Order of two Bloch levels at Γ in a body-centred cubic lattice with space group Ia3̄d

A particle in the infinite continuum has H = −∇² + V, with

V = −1.5 C₁ − 0.8 C₂ − 0.8 C₃
C₁ = sin 2x cos y sin z + cyclic
C₂ = cos(2x + 2y) + cos(2x − 2y) + cyclic
C₃ = cos 4x + cos 4y + cos 4z

Lengths are in units of a/2π and energies of (2πħ/a)²/2m, for a cube of side a. Reciprocal vectors G = (h, j, l) have integer entries with h + j + l even, and |G|² = h² + j² + l².

At Bloch vector k = (0, 0, 0), sector A is even under (x, y, z) → (−x, y, z + π), and odd under (x + π/2, −z + 3π/2, −y + π/2) and (x + π, −y, z). Sector B is odd under (−x, y, z + π), (x + π/2, −z + 3π/2, −y + π/2) and (−z + π/2, y + π/2, −x + 3π/2). Bound their lowest levels, E_A and E_B, and Δ = E_B − E_A. “+ cyclic” adds the two images, under x → y → z → x, of all the terms before it in its sum.

Bounds are rounded outwards (lower ones down, upper ones up). Percentages, and bounds on Δ for this V, come from the printed numbers.

Term by term V ≥ −(1.5×3 + 0.8×6 + 0.8×3) = −11.7, and subdividing the cell proves V ≥ v = −7.21.

Sector A has symmetrized waves of kinetic energy 2, 6, 10, …, of which 20 are needed.

function | kinetic energy t | mean square
f₁ = cos x cos y − sin x sin z | 2 | 1/2
f₂ = sin x cos 2y sin z + cos x cos y cos 2z | 6 | 1/4
f₃ = cos 3x cos y + sin 3x sin z | 10 | 1/2
f₄ = cos x cos 3y + sin x sin 3z | 10 | 1/2
f₅ = cos 2x sin 2y sin 2z | 12 | 1/8
f₆ = sin 3x cos 2y sin z − cos 3x cos y cos 2z | 14 | 1/4
f₇ = sin 2x sin 3y cos z + sin 2x sin y cos 3z | 14 | 1/4
f₈ = cos x cos 3y cos 2z − sin x cos 2y sin 3z | 14 | 1/4
f₉ = cos 3x cos 3y − sin 3x sin 3z | 18 | 1/2
f₁₀ = sin x cos 4y sin z − cos x cos y cos 4z | 18 | 1/4
f₁₁ = sin 4y sin 2z + sin 2y sin 4z | 20 | 1/2
f₁₂ = cos 3x cos 3y cos 2z + sin 3x cos 2y sin 3z | 22 | 1/4
f₁₃ = cos 2x sin 4y sin 2z − cos 2x sin 2y sin 4z | 24 | 1/4
f₁₄ = cos 5x cos y − sin 5x sin z | 26 | 1/2
f₁₅ = sin 3x cos 4y sin z + cos 3x cos y cos 4z | 26 | 1/4
f₁₆ = cos x cos 5y − sin x sin 5z | 26 | 1/2
f₁₇ = sin x cos 4y sin 3z + cos x cos 3y cos 4z | 26 | 1/4
f₁₈ = sin 5x cos 2y sin z + cos 5x cos y cos 2z | 30 | 1/4
f₁₉ = cos x cos 5y cos 2z + sin x cos 2y sin 5z | 30 | 1/4
f₂₀ = sin x cos 6y sin z + cos x cos y cos 6z | 38 | 1/4

C₁f₁ = −(1/4) f₁ + (1/4) f₂ + (1/4) f₃ + (1/2) f₅ + (1/4) f₆ + (1/4) f₇
C₂f₁ = (1/2) f₁ + 2 f₂ + (1/2) f₃ + (1/2) f₄ − f₆ + f₈ + (1/2) f₉
C₃f₁ = (1/2) f₃ + (1/2) f₄ − f₁₀ + (1/2) f₁₄ + (1/2) f₁₆
Vf₁ = −0.025 f₁ − 1.975 f₂ − 1.175 f₃ − 0.8 f₄ − 0.75 f₅ + 0.425 f₆ − 0.375 f₇ − 0.8 f₈ − 0.4 f₉ + 0.8 f₁₀ − 0.4 f₁₄ − 0.4 f₁₆
C₁f₂ = (1/8) f₁ − (1/8) f₂ − (1/8) f₃ + (1/8) f₄ − (1/8) f₆ + (1/4) f₇ − (1/8) f₈ − (1/8) f₉ + (1/8) f₁₁ + (1/8) f₁₂ − (1/8) f₁₃
C₂f₂ = f₁ + (1/2) f₂ + (1/2) f₃ + (1/2) f₄ − (1/2) f₆ + (1/2) f₈ − f₁₀ + (1/2) f₁₂ + (1/2) f₁₅ + (1/2) f₁₇
C₃f₂ = (1/2) f₂ − (1/2) f₆ + (1/2) f₈ + (1/2) f₁₈ + (1/2) f₁₉ + (1/2) f₂₀
Vf₂ = −0.9875 f₁ − 0.6125 f₂ − 0.2125 f₃ − 0.5875 f₄ + 0.9875 f₆ − 0.375 f₇ − 0.6125 f₈ + 0.1875 f₉ + 0.8 f₁₀ − 0.1875 f₁₁ − 0.5875 f₁₂ + 0.1875 f₁₃ − 0.4 f₁₅ − 0.4 f₁₇ − 0.4 f₁₈ − 0.4 f₁₉ − 0.4 f₂₀

So f₁ has energy θ = 2 − 0.025 = 1.975, and squared couplings (after normalization) w₂ = 1.975²/2 = 1.9503125, w₃ = 1.175² = 1.380625, w₄ = 0.8² = 0.64, w₅ = 0.75²/4 = 0.140625, w₆ = 0.425²/2 = 0.0903125, w₇ = 0.375²/2 = 0.0703125, w₈ = 0.8²/2 = 0.32, w₉ = 0.4² = 0.16, w₁₀ = 0.8²/2 = 0.32, w₁₄ = 0.4² = 0.16 and w₁₆ = 0.4² = 0.16. Orthogonal to f₁ and f₂, H ≥ t + v ≥ 10 − 7.21 = 2.79. So E = 0.19 is a lower bound if the Schur complement of H − E on f₁ and f₂ is nonnegative. Each other function lowers that by at most the product of its couplings over t + v − E, which leaves 1/2 × [[a, b], [b, c]], with
a = 1.785 − 2.020625/2.6 − 0.140625/4.6 − 0.480625/6.6 − 0.48/10.6 − 0.32/18.6 ≥ 0.841
c = 2.59875 − 0.3903125/2.6 − (4771/6400)/6.6 − (2273/6400)/10.6 − (9/256)/12.6 − (2209/12800)/14.6 − (9/512)/16.6 − 0.16/18.6 − 0.16/22.6 − 0.08/30.6 ≥ 2.268
|b| = |−0.9875 − 0.7196875/2.6 − (3361/6400)/6.6 − 0.245/10.6| ≤ 1.367
As a > 0 and ac ≥ b², E_A ≥ 0.19. From above, f₁ + u f₂ has energy (1.975 − 1.975 u + 2.69375 u²)/(1 + 0.5 u²), and u = 0.5 gives E_A ≤ 1.48.

Sector B starts at t = 2, 10, 12, …, of which eleven are needed.

function | t | mean square
g₁ = sin(x + y) + sin(x − y) + cyclic | 2 | 3
g₂ = sin 3x cos y − cos 3x sin z + cyclic | 10 | 3/2
g₃ = sin 2x sin 2y sin 2z | 12 | 1/8
g₄ = cos 3x cos 2y sin z + sin 3x cos y cos 2z + cyclic | 14 | 3/4
g₅ = cos 4x sin y cos z + cyclic | 18 | 3/8
g₆ = sin(3x + 3y) + sin(3x − 3y) + cyclic | 18 | 3
g₇ = sin 5x cos y + cos 5x sin z + cyclic | 26 | 3/2
g₈ = cos 4x sin 3y cos z − cos 4x sin y cos 3z + cyclic | 26 | 3/4
g₉ = cos 5x cos 2y sin z − sin 5x cos y cos 2z + cyclic | 30 | 3/4
g₁₀ = sin 5x cos 3y − cos 5x sin 3z + cyclic | 34 | 3/2
g₁₁ = sin 7x cos y − cos 7x sin z + cyclic | 50 | 3/2

C₁g₁ = (1/2) g₁ + (1/2) g₂ + (3/2) g₃ − (1/2) g₄
C₂g₁ = −(1/2) g₁ + g₂ + 2 g₄ + (1/2) g₆
C₃g₁ = −g₂ + 2 g₅ + g₇
Vg₁ = −0.35 g₁ − 0.75 g₂ − 2.25 g₃ − 0.85 g₄ − 1.6 g₅ − 0.4 g₆ − 0.8 g₇
C₁g₂ = (1/4) g₁ + (3/2) g₃ + (1/4) g₄ − (1/2) g₅ − (1/4) g₇ − (1/4) g₈ − (1/4) g₉
C₂g₂ = (1/2) g₁ − (1/2) g₂ + g₄ + (1/2) g₇ − g₉ + (1/2) g₁₀
C₃g₂ = −(1/2) g₁ + (1/2) g₆ + g₈ − (1/2) g₁₀ + (1/2) g₁₁
Vg₂ = −0.375 g₁ + 0.4 g₂ − 2.25 g₃ − 1.175 g₄ + 0.75 g₅ − 0.4 g₆ − 0.025 g₇ − 0.425 g₈ + 1.175 g₉ − 0.4 g₁₁

Here θ = 2 − 0.35 = 1.65, and w₂ = 0.75²/2 = 0.28125, w₃ = 2.25²/24 = 0.2109375, w₄ = 0.85²/4 = 0.180625, w₅ = 1.6²/8 = 0.32, w₆ = 0.4² = 0.16 and w₇ = 0.8²/2 = 0.32. Keeping g₁ and g₂, with E = 1.429 below 12 − 7.21:
a = 0.221 − 0.2109375/3.361 − 0.180625/5.361 − 0.48/9.361 − 0.32/17.361 ≥ 0.0548
c = 4.4855 − 0.2109375/3.361 − (2209/6400)/5.361 − 0.2303125/9.361 − (291/6400)/17.361 − (2209/6400)/21.361 − 0.08/41.361 ≥ 4.313
|b| = |−0.375 − 0.2109375/3.361 − 0.2496875/5.361 − 0.01/9.361 − 0.01/17.361| ≤ 0.486
As a > 0 and ac ≥ b², E_B ≥ 1.429. From above, g₁ + u g₂ has energy (1.65 − 0.75 u + 5.2 u²)/(1 + 0.5 u²), and u = 0.085 gives E_B ≤ 1.618.

So far −0.051 ≤ Δ ≤ 1.428, which leaves the order open. Now let P project on a sector's n functions of least kinetic energy, listed above or not. Ritz's upper bound ignores the rest. Schur's lower bound keeps the couplings to them, but lowers V to −7.21 among them. Aronszajn's lowers W = V + 7.21 ≥ 0 to WP(PWP)⁻¹PW, and also bounds the second level, which Temple's inequality needs.

sector | n | Ritz (upper) | Schur | Aronszajn | Temple | (upper − best lower)/splitting | time
A | 1 | 1.98 | −1.82 | −1.53 | no bound | 632% | 5 ms
A | 4 | 1.18 | 0.82 | 0.85 | 0.40 | 59% | 5 ms
A | 11 | 1.015 | 0.958 | 0.962 | 0.798 | 9.5% | 5 ms
A | 26 | 0.9752 | 0.9724 | 0.9725 | 0.9560 | 0.49% | 7 ms
A | 58 | 0.972866 | 0.972820 | 0.972821 | 0.972304 | 0.0081% | 13 ms
A | 129 | 0.97282528 | 0.97282515 | 0.97282515 | 0.97282270 | 2.3×10⁻⁵% | 38 ms
B | 1 | 1.65 | 1.29 | 1.31 | 0.55 | 61% | 5 ms
B | 3 | 1.60 | 1.48 | 1.48 | 1.40 | 22% | 5 ms
B | 8 | 1.5290 | 1.5278 | 1.5278 | 1.5254 | 0.22% | 5 ms
B | 19 | 1.528088 | 1.528043 | 1.528043 | 1.527832 | 0.0081% | 6 ms
B | 42 | 1.52804810 | 1.52804806 | 1.52804806 | 1.52804767 | 7.2×10⁻⁶% | 9 ms

Hence 0.55522278 ≤ Δ ≤ 0.55522295, and A is lower. Among all the levels at this k (uncertified), E_A is shared by bands 5 to 7 and E_B is band 8.

First-order perturbation theory gives Δ = −0.325, with the wrong sign. Second order gives 1.975 − 1.9503125/4 − 2.020625/8 − 0.140625/10 − 0.480625/12 − 0.48/16 − 0.32/24 ≈ 1.1374 for A, which is provably too high, by about 30% of |Δ|. For B it gives 1.65 − 0.28125/8 − 0.2109375/10 − 0.180625/12 − 0.48/16 − 0.32/24 ≈ 1.5354, which is provably too high, by about 1.3% of |Δ|.

With λV in place of V, the two unrounded second-order sums predict Δ ≈ −0.325 λ + 0.72297 λ².

λ | predicted | certified Δ
−1 | 1.05 | [0.827, 0.828]
0.25 | −0.0361 | [−0.0324, −0.0323]
0.5 | 0.0182 | [0.0452, 0.0453]
1 | 0.398 | [0.555, 0.556]
2 | 2.24 | [2.60, 2.61]
4 | 10.3 | [7.62, 7.63]

By continuity the two levels cross between λ = 0.25 and 0.5.